Three lower bounds compared for a quadratic-plus-cubic potential in three dimensions

A particle in three dimensions has H = −∇² + V with V = r³ − r² (ħ²/2m = 1). E₀ is its lowest energy. Bound E₀ by a solvable potential, by a factorization and by Temple's inequality.

Bounds are rounded outwards (lower ones down, upper ones up), and energy variances are rounded up. Gaps, percentages and ratios of misses come from the rounded numbers as printed.

The ground state has no node, so work among radial states. Here ∇²ψ = ψ″ + 2ψ′/r, with weight r².

The harmonic potential V₀ = r² has levels eₙ = 4n + 3. Since
  V − V₀ + 32/27 = r³ − 2r² + 32/27 = (r − 4/3)²(r + 2/3) ≥ 0
min–max gives E₀ ≥ 3 − 32/27 = 49/27.

For real W(r), integrating ‖ψ′ + Wψ‖² by parts gives H = A†A + U, with A = d/dr + W and U = V + div W − W², where div W = W′ + 2W/r (it is enough to treat ψ that vanish near r = 0). As A†A ≥ 0, E₀ ≥ inf U, and a number lies under U if the difference can be written with no negative term. With W = kr + b + a/r, U = r³ − (k² + 1)r² − 2bkr − 2ak − b² + 3k + (2b − 2ab)/r + (a − a²)/r², and inf U is largest near a = 0.193, b = −0.559 and k = 1.31. For W = 5r/4 − 1/2 + 1/(6r),
  div W = 15/4 − 1/r + 1/(6r²) and W² = 25r²/16 − 5r/4 + 2/3 − 1/(6r) + 1/(36r²)
  U = r³ − 41r²/16 + 5r/4 + 37/12 − 5/(6r) + 5/(36r²)
  r²(U − 107/54) = r⁵ − 41r⁴/16 + 5r³/4 + 119r²/108 − 5r/6 + 5/36 = (r − 1/3)²[r(r − 4/3)² + (37/48)(r − 137/111)² + 439/7992] + 1/432 ≥ 0
so E₀ ≥ 107/54 > 1.98.

Let E₁ be the next level in this sector. The harmonic potential V₀ = 16r²/9 has levels eₙ = (4/3)(4n + 3). Since
  V − V₀ + 16/5 = r³ − 25r²/9 + 16/5 = (r − 9/5)²(r + 151/720) + (49/80)(r − 71/35)² ≥ 0
min–max gives E₁ ≥ 28/3 − 16/5 = 92/15 > 6. If E₁ ≥ ρ, then (H − E₀)(H − ρ) ≥ 0, so a state of mean energy η < ρ and variance σ² gives Temple's bounds η − σ²/(ρ − η) ≤ E₀ ≤ η.

For ψ = (1 + 2r)φ with φ = e^(−2r), (H − 3)ψ = (2r⁴ − r³ − r² − 14r + 9)φ. Averaging over the normalized φ², ⟨rⁿ⁺¹⟩/⟨rⁿ⟩ = (n + 3)/4, so ⟨r⟩ = 3/4, ⟨r²⟩ = 3/4, ⟨r³⟩ = 15/16, ⟨r⁴⟩ = 45/32, ⟨r⁵⟩ = 315/128, ⟨r⁶⟩ = 315/64, ⟨r⁷⟩ = 2835/256 and ⟨r⁸⟩ = 14175/512. Then
  ‖ψ‖² = ⟨4r² + 4r + 1⟩ = 3 + 3 + 1 = 7
  (ψ, (H − 3)ψ) = ⟨4r⁵ − 3r³ − 29r² + 4r + 9⟩ = 315/32 − 45/16 − 87/4 + 3 + 9 = −87/32
  ‖(H − 3)ψ‖² = ⟨4r⁸ − 4r⁷ − 3r⁶ − 54r⁵ + 65r⁴ + 10r³ + 178r² − 252r + 81⟩ = 14175/128 − 2835/64 − 945/64 − 8505/64 + 2925/32 + 75/8 + 267/2 − 189 + 81 = 5769/128
so η = 3 + (−87/32)/7 = 585/224 and σ² = (5769/128)/7 − (87/224)² < 6.29. Thus E₀ ≥ 585/224 − 6.29/(6 − 585/224) > 0.75.

So 1.98 ≤ E₀ ≤ 2.62, a gap of 27% of the zero-point energy (2.36). Numerically (uncertified) E₀ ≈ 2.213. On the same scale the lower bounds 1.81, 1.98 and 0.75 miss it by 17%, 9.9% and 62%, and the upper by 17%. Here the factorization comes 0.403/0.233 ≈ 1.7 times closer than the solvable potential.